The mixture A₂B₂C in a two-dimensional trap, with Coulomb forces

Two bosons A of mass 4, two bosons B of mass 3 and one particle C of mass 4 move in ℝ², each with p²/2m + ½mx² (ħ = ω = 1). A pair at distance r has V = 9/r for AA, V = 9/r for AB, V = 6/r for AC, V = 9/r for BB and V = 6/r for BC. E is the ground-state energy.

Bounds, including those on the pairs' levels, are rounded outwards (lower ones down, upper ones up). The gap and its percentage come from the printed numbers.

The total mass is 8 + 6 + 4 = 18. Post's identity makes H − 1 a sum of pair terms ½wp² + ½kr² + V, with k = mm′/18 and w = (m + m′)²/(18mm′). Bazley's projection certifies their levels.
pair | number | k | w | √(wk) | first order | level ≥
AA | 1 | 8/9 | 2/9 | 0.4444 | 0.4444 + 22.5597 | 6.6237
AB | 4 | 2/3 | 49/216 | 0.3889 | 0.3889 + 20.8862 | 6.0052
AC | 2 | 8/9 | 2/9 | 0.4444 | 0.4444 + 15.0398 | 5.1452
BB | 1 | 1/2 | 2/9 | 0.3333 | 0.3333 + 19.5372 | 5.4389
BC | 2 | 2/3 | 49/216 | 0.3889 | 0.3889 + 13.9241 | 4.6619
So E ≥ 1 + 6.6237 + 4 × 6.0052 + 2 × 5.1452 + 5.4389 + 2 × 4.6619 = 56.6976.

The internal kinetic energy of A₂ and B₂ can be reshared, since any normalized mix of pᵢ − P/N, pⱼ − P′/N′ and two species' relative momentum is conjugate to r, with P and P′ their total momenta. A share s from N bosons of total mass M gives like pairs w = 4s/M, and n unlike pairs √w = Σ√(s(N − 1)²/Mn) + √((M + M′)²/18MM′n). A gives 0.45 (was 4/9) to AA, 0.33 (was 1/3) to AB and 0.22 (was 2/9) to AC; B gives 0.45 (was 4/9) to AB, 0.33 (was 1/3) to BB and 0.22 (was 2/9) to BC (0.61 s to optimize).
pair | w, rounded down | √(wk) | first order | level ≥
AA | 0.45 × 1/2 ≥ 0.22500 | 0.4472 | 0.4472 + 22.4897 | 6.6261
AB | [√(0.33 × 1/32) + √(0.45 × 1/24) + √(49/864)]² ≥ 0.22717 | 0.3892 | 0.3892 + 20.8789 | 6.0055
AC | [√(0.22 × 1/16) + √(1/8)]² ≥ 0.22166 | 0.4439 | 0.4439 + 15.0493 | 5.1447
BB | 0.33 × 2/3 ≥ 0.22000 | 0.3317 | 0.3317 + 19.5864 | 5.4375
BC | [√(0.22 × 1/12) + √(25/216)]² ≥ 0.22620 | 0.3883 | 0.3883 + 13.9341 | 4.6615
Now E ≥ 1 + 6.6261 + 4 × 6.0055 + 2 × 5.1447 + 5.4375 + 2 × 4.6615 = 56.6980.

From above take exp(−½Σar²), with a = 0.06 for AA, 0.038 for AB, 0.096 for AC, 0.015 for BB and 0.09 for BC. A pair has ⟨r²⟩ = R and ⟨1/r⟩ = √(π/R), where R is its resistance in a network of conductances a. Modes within A have stiffness 2 × 0.06 + 2 × 0.038 + 1 × 0.096 = 0.292 and within B have stiffness 2 × 0.038 + 2 × 0.015 + 1 × 0.09 = 0.196. Energies are rounded up.
pair | R | (1/2)a(1/m + 1/m′) | (1/2)kR | ⟨V⟩ | all such pairs
AA | 2/0.292 ≈ 6.8493 | 0.0150 | 3.0442 | 6.0953 | 9.1545
AB | (1/2)/0.292 + (1/2)/0.196 + 1/0.2449 ≈ 8.3466 | 0.0111 | 2.7822 | 5.5216 | 33.2596
AC | (1/2)/0.292 + 1/0.2744096 ≈ 5.35652 | 0.0240 | 2.3807 | 4.5950 | 13.9994
BB | 2/0.196 ≈ 10.2041 | 0.0050 | 2.5511 | 4.9938 | 7.5499
BC | (1/2)/0.196 + 1/0.2648 ≈ 6.327 | 0.0263 | 2.1090 | 4.2280 | 12.7266
With the centre of mass, E ≤ 77.6900.

So 56.6980 ≤ E ≤ 77.6900. The gap 20.9920 is 41% of the trial state's Σ|⟨V⟩| = 50.8, and resharing gained little. Gaussians of the unrounded widths overshoot the reshared levels by totals of 2.5298 for AA, 9.2476 for AB, 3.7034 for AC, 2.1182 for BB and 3.3868 for BC, leaving 0.0062 for the trial state's extra kinetic energy and rounding.

Scaling every V gives:
V for AB | A's share to AB | Post | reshared | upper
1.8/r | 0.34 | 22.286 | 22.286 | 27.645
36/r | 0.33 | 136.114 | 136.114 | 195.135